Ground-state positivity for a multi-spin Ising model in a transverse field on an open chain of five sites

Each site has a spin ½ with Pauli matrices X, Y, Z, and a string is a product of these. Without a trial state, bound ⟨O⟩ from below in every ground state, for
  (a) H = Z₃Z₄Z₅ + Z₁Z₂Z₃ + Z₂Z₃Z₄ − 2X₁ − 2X₂ − 2X₃ − 2X₄ − 2X₅
    O = X₂
  (b) H = 3Z₃Z₄Z₅ + 3Z₁Z₂Z₃ + 3Z₂Z₃Z₄ − 2X₁ − 2X₂ − 2X₃ − 2X₄ − 2X₅
    O = −Z₃Z₄Z₅
  (c) H = −3Z₃Z₄Z₅ − 3Z₁Z₂Z₃ + Z₂Z₃Z₄ − 2X₁ − 2X₂ − 2X₃ − 2X₄ − 2X₅
    O = X₄
  (d) H = −3Z₃Z₄Z₅ − 3Z₁Z₂Z₃ − Z₂Z₃Z₄ − X₁ − 2X₂ − 3X₃ − 2X₄ − X₅
    O = Z₃Z₄Z₅

Lower bounds are rounded down. Percentages come from the rounded numbers as printed.

(a) No operator A can lower a ground state's energy E₀, so ⟨A†[H, A]⟩ = ⟨A†(H − E₀)A⟩ ≥ 0. Write Re for the Hermitian part. Squares have nonnegative means in any state. Take
  A₁ = 4Z₂ − 3iY₂
    [H, A₁] = −6Z₁X₂Z₃ − 6X₂Z₃Z₄ + 16iY₂ − 12Z₂
    Re(A₁†[H, A₁]) = −96 − 18Z₁Z₂Z₃ − 18Z₂Z₃Z₄ + 100X₂
  A₂ = 3Y₂ + 2iZ₂ + iZ₁X₂Z₃ + iX₂Z₃Z₄
    A₂†A₂ = 15 − 12X₂ + 6Z₁Z₂Z₃ + 6Z₂Z₃Z₄ + 2Z₁Z₄
Let W = Re(A₁†[H, A₁]) + 3A₂†A₂, and compare it with O term by term:
operator | coefficient in W | in 64·O
X₂ | 100 + 3·(−12) = 64 | 64
Z₁Z₂Z₃ | −18 + 3·6 = 0 | 0
Z₂Z₃Z₄ | −18 + 3·6 = 0 | 0
Z₁Z₄ | 3·2 = 6 | 0
1 | −96 + 3·15 = −51 | 0
So 64·O = W + 51 − 6Z₁Z₄. As ⟨W⟩ ≥ 0 and no string's mean exceeds 1 in size, ⟨O⟩ ≥ (51 − 6)/64 = 45/64 ≥ 0.7031.

Numerically (uncertified) the mean is 0.971, of which the bound proves 72%.

(b) A commutator with H has mean 0 in any eigenstate. Take
  A₁ = 6Y₅ + 3iZ₃Z₄X₅ + 5iZ₅
    [H, A₁] = −36iZ₃Z₄X₅ − 38Y₅ − 12Y₃Z₄X₅ − 12Z₃Y₄X₅ − 24iZ₅
    Re(A₁†[H, A₁]) = −456 − 330Z₃Z₄Z₅ + 36X₃ + 36X₄ + 334X₅ − 60Y₃Z₄Y₅ − 60Z₃Y₄Y₅
  A₂ = 1 − 10X₃ + 5iY₃Z₄Z₅ + X₃X₄ + 8X₃X₅
    A₂†A₂ = 191 + 100Z₃Z₄Z₅ − 20X₃ − 20X₄ − 160X₅ + 2X₃X₄ + 16X₃X₅ + 16X₄X₅
  i[H, Z₃Z₄Y₅]/2 = 3X₅ − 2Y₃Z₄Y₅ − 2Z₃Y₄Y₅ + 2Z₃Z₄Z₅, whose mean is 0
Let W = 2Re(A₁†[H, A₁]) + 3A₂†A₂ − 60(i[H, Z₃Z₄Y₅]/2):
operator | in W | in 480·O
Z₃Z₄Z₅ | 2·(−330) + 3·100 − 60·2 = −480 | −480
X₃ | 2·36 + 3·(−20) = 12 | 0
X₄ | 2·36 + 3·(−20) = 12 | 0
X₅ | 2·334 + 3·(−160) − 60·3 = 8 | 0
Y₃Z₄Y₅ | 2·(−60) − 60·(−2) = 0 | 0
Z₃Y₄Y₅ | 2·(−60) − 60·(−2) = 0 | 0
X₃X₄ | 3·2 = 6 | 0
X₃X₅ | 3·16 = 48 | 0
X₄X₅ | 3·16 = 48 | 0
1 | 2·(−456) + 3·191 = −339 | 0
So 480·O = W + 339 − 12X₃ − 12X₄ − 8X₅ − 6X₃X₄ − 48X₃X₅ − 48X₄X₅. Thus ⟨O⟩ ≥ (339 − 12 − 12 − 8 − 6 − 48 − 48)/480 = 41/96 ≥ 0.4270.

Numerically the mean is 0.558, of which the bound proves 77%.

(c) Take
  A₁ = 2Z₄ − iY₄
    [H, A₁] = 6Z₃X₄Z₅ − 2Z₂Z₃X₄ + 8iY₄ − 4Z₄
    Re(A₁†[H, A₁]) = −16 + 6Z₃Z₄Z₅ − 2Z₂Z₃Z₄ + 20X₄
  A₂ = 9 − 4X₄ − 6Z₃Z₄Z₅ + 2Z₂Z₃Z₄
    A₂² = 137 − 72X₄ − 108Z₃Z₄Z₅ + 36Z₂Z₃Z₄ − 24Z₂Z₅
Let W = 18Re(A₁†[H, A₁]) + A₂²:
operator | in W | in 288·O
X₄ | 18·20 − 72 = 288 | 288
Z₃Z₄Z₅ | 18·6 − 108 = 0 | 0
Z₂Z₃Z₄ | 18·(−2) + 36 = 0 | 0
Z₂Z₅ | −24 | 0
1 | 18·(−16) + 137 = −151 | 0
So 288·O = W + 151 + 24Z₂Z₅. Thus ⟨O⟩ ≥ (151 − 24)/288 = 127/288 ≥ 0.4409.

Numerically the mean is 0.855, of which the bound proves 52%.

(d) Take
  A₁ = 7Y₅ − 3iZ₃Z₄X₅ + 6iZ₅
    [H, A₁] = 42iZ₃Z₄X₅ − 30Y₅ + 18Y₃Z₄X₅ + 12Z₃Y₄X₅ − 14iZ₅
    Re(A₁†[H, A₁]) = −420 + 384Z₃Z₄Z₅ + 54X₃ + 36X₄ + 278X₅ + 108Y₃Z₄Y₅ + 72Z₃Y₄Y₅
  A₂ = 7Y₃ − 3iX₃Z₄Z₅ + iZ₃ − Y₃X₄ − 5Y₃X₅
    A₂†A₂ = 85 − 42Z₃Z₄Z₅ − 14X₃ − 14X₄ − 70X₅ + 2X₃X₄ + 10X₃X₅ + 10X₄X₅
  i[H, Z₃Z₄Y₅]/2 = −3X₅ − 3Y₃Z₄Y₅ − 2Z₃Y₄Y₅ + Z₃Z₄Z₅, whose mean is 0
Let W = 3Re(A₁†[H, A₁]) + 7A₂†A₂ + 108(i[H, Z₃Z₄Y₅]/2):
operator | in W | in 966·O
Z₃Z₄Z₅ | 3·384 + 7·(−42) + 108 = 966 | 966
X₃ | 3·54 + 7·(−14) = 64 | 0
X₄ | 3·36 + 7·(−14) = 10 | 0
X₅ | 3·278 + 7·(−70) + 108·(−3) = 20 | 0
Y₃Z₄Y₅ | 3·108 + 108·(−3) = 0 | 0
Z₃Y₄Y₅ | 3·72 + 108·(−2) = 0 | 0
X₃X₄ | 7·2 = 14 | 0
X₃X₅ | 7·10 = 70 | 0
X₄X₅ | 7·10 = 70 | 0
1 | 3·(−420) + 7·85 = −665 | 0
So 966·O = W + 665 − 64X₃ − 10X₄ − 20X₅ − 14X₃X₄ − 70X₃X₅ − 70X₄X₅. Thus ⟨O⟩ ≥ (665 − 64 − 10 − 20 − 14 − 70 − 70)/966 = 139/322 ≥ 0.4316.

Numerically the mean is 0.507, of which the bound proves 85%.